Order of two Bloch levels at k = (0, 1, 1/2) in a base-centred orthorhombic lattice with space group Cmme

A particle in the infinite continuum has H = −∇² + V, with

V = −0.8 C₁ − 0.4 C₂
C₁ = cos x sin y sin z
C₂ = cos x sin y sin 2z

The coordinates are the phases bᵢ·r of the conventional cell's reciprocal basis, so ∇² = ∂x² + 0.75∂y² + 1.25∂z², with energies in units of ħ²b₁²/2m. Reciprocal vectors G = (h, j, l) have integer entries with h + j even, and |G|² = h² + 0.75j² + 1.25l².

At Bloch vector k = (0, 1, 1/2), sector A is even under (x, y, z) → (−x, y, z) and (x + π, y, −z), and odd under (x + π, −y, z). Sector B is even under (−x, y, z) and (x, −y, −z), and odd under (x + π, −y, z). Bound their lowest levels, E_A and E_B, and Δ = E_B − E_A.

Bounds are rounded outwards (lower ones down, upper ones up). Percentages and bounds on Δ come from the printed numbers.

Term by term V ≥ −(0.8×1 + 0.4×1) = −1.2, and subdividing the cell proves V ≥ v = −1.04.

Sector A has symmetrized waves of kinetic energy 1.0625, 1.3125, 3.5625, …, of which twelve are needed.

function | kinetic energy t | mean square
f₁ = sin y cos(z/2) | 1.0625 | 1/4
f₂ = cos x sin(z/2) | 1.3125 | 1/4
f₃ = sin y cos(3z/2) | 3.5625 | 1/4
f₄ = cos x sin(3z/2) | 3.8125 | 1/4
f₅ = cos x cos 2y sin(z/2) | 4.3125 | 1/8
f₆ = cos 2x sin y cos(z/2) | 5.0625 | 1/8
f₇ = cos x cos 2y sin(3z/2) | 6.8125 | 1/8
f₈ = cos 2x sin y cos(3z/2) | 7.5625 | 1/8
f₉ = sin y cos(5z/2) | 8.5625 | 1/4
f₁₀ = cos x sin(5z/2) | 8.8125 | 1/4
f₁₁ = cos x cos 2y sin(5z/2) | 11.8125 | 1/8
f₁₂ = cos 2x sin y cos(5z/2) | 12.5625 | 1/8

C₁f₁ = (1/4) f₂ + (1/4) f₄ − (1/4) f₅ − (1/4) f₇
C₂f₁ = (1/4) f₄ − (1/4) f₇ + (1/4) f₁₀ − (1/4) f₁₁
Vf₁ = −0.2 f₂ − 0.3 f₄ + 0.2 f₅ + 0.3 f₇ − 0.1 f₁₀ + 0.1 f₁₁
C₁f₂ = (1/4) f₁ − (1/4) f₃ + (1/4) f₆ − (1/4) f₈
C₂f₂ = (1/4) f₃ + (1/4) f₈ − (1/4) f₉ − (1/4) f₁₂
Vf₂ = −0.2 f₁ + 0.1 f₃ − 0.2 f₆ + 0.1 f₈ + 0.1 f₉ + 0.1 f₁₂

So f₁ has energy θ = 1.0625, and squared couplings (after normalization) w₂ = 0.2² = 0.04, w₄ = 0.3² = 0.09, w₅ = 0.2²/2 = 0.02, w₇ = 0.3²/2 = 0.045, w₁₀ = 0.1² = 0.01 and w₁₁ = 0.1²/2 = 0.005. Orthogonal to f₁ and f₂, H ≥ t + v ≥ 3.5625 − 1.04 = 2.5225. So E = 0.895 is a lower bound if the Schur complement of H − E on f₁ and f₂ is nonnegative. Each other function lowers that by at most the product of its couplings over t + v − E, which leaves 1/4 × [[a, b], [b, c]], with
a = 0.1675 − 0.09/1.8775 − 0.02/2.3775 − 0.045/4.8775 − 0.01/6.8775 − 0.005/9.8775 ≥ 0.0999
c = 0.4175 − 0.01/1.6275 − 0.02/3.1275 − 0.005/5.6275 − 0.01/6.6275 − 0.005/10.6275 ≥ 0.402
b = −0.2
As a > 0 and ac ≥ b², E_A ≥ 0.895. From above, f₁ + u f₂ has energy (1.0625 − 0.4 u + 1.3125 u²)/(1 + u²), and u = 0.55 gives E_A ≤ 0.952.

Sector B starts at t = 1.0625, 1.3125, 3.5625, …, of which twelve are needed.

function | t | mean square
g₁ = sin y sin(z/2) | 1.0625 | 1/4
g₂ = cos x cos(z/2) | 1.3125 | 1/4
g₃ = sin y sin(3z/2) | 3.5625 | 1/4
g₄ = cos x cos(3z/2) | 3.8125 | 1/4
g₅ = cos x cos 2y cos(z/2) | 4.3125 | 1/8
g₆ = cos 2x sin y sin(z/2) | 5.0625 | 1/8
g₇ = cos x cos 2y cos(3z/2) | 6.8125 | 1/8
g₈ = cos 2x sin y sin(3z/2) | 7.5625 | 1/8
g₉ = sin y sin(5z/2) | 8.5625 | 1/4
g₁₀ = cos x cos(5z/2) | 8.8125 | 1/4
g₁₁ = cos x cos 2y cos(5z/2) | 11.8125 | 1/8
g₁₂ = cos 2x sin y sin(5z/2) | 12.5625 | 1/8

C₁g₁ = (1/4) g₂ − (1/4) g₄ − (1/4) g₅ + (1/4) g₇
C₂g₁ = (1/4) g₄ − (1/4) g₇ − (1/4) g₁₀ + (1/4) g₁₁
Vg₁ = −0.2 g₂ + 0.1 g₄ + 0.2 g₅ − 0.1 g₇ + 0.1 g₁₀ − 0.1 g₁₁
C₁g₂ = (1/4) g₁ + (1/4) g₃ + (1/4) g₆ + (1/4) g₈
C₂g₂ = (1/4) g₃ + (1/4) g₈ + (1/4) g₉ + (1/4) g₁₂
Vg₂ = −0.2 g₁ − 0.3 g₃ − 0.2 g₆ − 0.3 g₈ − 0.1 g₉ − 0.1 g₁₂

Here θ = 1.0625, and w₂ = 0.2² = 0.04, w₄ = 0.1² = 0.01, w₅ = 0.2²/2 = 0.02, w₇ = 0.1²/2 = 0.005, w₁₀ = 0.1² = 0.01 and w₁₁ = 0.1²/2 = 0.005. Keeping g₁ and g₂, with E = 0.92 below 3.5625 − 1.04:
a = 0.1425 − 0.01/1.8525 − 0.02/2.3525 − 0.005/4.8525 − 0.01/6.8525 − 0.005/9.8525 ≥ 0.1256
c = 0.3925 − 0.09/1.6025 − 0.02/3.1025 − 0.045/5.6025 − 0.01/6.6025 − 0.005/10.6025 ≥ 0.3198
b = −0.2
As a > 0 and ac ≥ b², E_B ≥ 0.92. From above, g₁ + u g₂ has energy (1.0625 − 0.4 u + 1.3125 u²)/(1 + u²), and u = 0.55 gives E_B ≤ 0.952.

So far −0.032 ≤ Δ ≤ 0.057, which leaves the order open. Now let P project on a sector's n functions of least kinetic energy, listed above or not. Ritz's upper bound ignores the rest. Schur's lower bound keeps the couplings to them, but lowers V to −1.04 among them. Aronszajn's lowers W = V + 1.04 ≥ 0 to WP(PWP)⁻¹PW, and also bounds the second level, which Temple's inequality needs.

sector | n | Ritz (upper) | Schur | Aronszajn | Temple | (upper − best lower)/splitting | time
A | 1 | 1.07 | 0.22 | 0.26 | no bound | 4650% | 5 ms
A | 3 | 0.951 | 0.895 | 0.899 | 0.638 | 299% | 5 ms
A | 7 | 0.9139 | 0.9111 | 0.9111 | 0.8718 | 16% | 6 ms
A | 16 | 0.91175 | 0.91147 | 0.91147 | 0.90555 | 1.6% | 6 ms
A | 36 | 0.9114971 | 0.9114959 | 0.9114959 | 0.9114499 | 0.0069% | 7 ms
A | 80 | 0.91149603 | 0.91149602 | 0.91149602 | 0.91149592 | 5.7×10⁻⁵% | 15 ms
B | 1 | 1.07 | 0.22 | 0.26 | −1.81 | 4650% | 3 ms
B | 3 | 0.944 | 0.924 | 0.925 | 0.794 | 109% | 3 ms
B | 7 | 0.9332 | 0.9283 | 0.9284 | 0.8631 | 28% | 3 ms
B | 16 | 0.92903 | 0.92890 | 0.92890 | 0.92591 | 0.75% | 4 ms
B | 36 | 0.92891484 | 0.92891418 | 0.92891418 | 0.92888070 | 0.0038% | 5 ms
B | 80 | 0.92891422 | 0.92891420 | 0.92891420 | 0.92891413 | 0.00011% | 12 ms

Hence 0.01741817 ≤ Δ ≤ 0.01741820, and A is lower. Among all the levels at this k (uncertified), E_A is band 1 and E_B is band 2.

First-order perturbation theory gives Δ = 0, missing the splitting. Second order gives 1.0625 − 0.04/0.25 − 0.09/2.75 − 0.02/3.25 − 0.045/5.75 − 0.01/7.75 − 0.005/10.75 ≈ 0.854 for A, which is provably too low, by about 330% of |Δ|. For B it gives 1.0625 − 0.04/0.25 − 0.01/2.75 − 0.02/3.25 − 0.005/5.75 − 0.01/7.75 − 0.005/10.75 ≈ 0.890, which is provably too low, by about 223% of |Δ|.

Against E_B ≈ 0.928914, at n = 7 the Ritz value, 0.933105, is 0.004191 too high and the Schur bound, 0.928351, is 0.000563 too low. The omitted part of the state has mean kinetic energy 8.4 and mean potential −0.2 (uncertified), where the bound assumes −1.04. Giving every omitted function the least of their kinetic energies, 7.0625, makes the Schur bound 0.926916, which multiplies its error by 3.5. Using the floor −1.2 instead makes the Schur bound 0.928227, which multiplies its error by 1.2.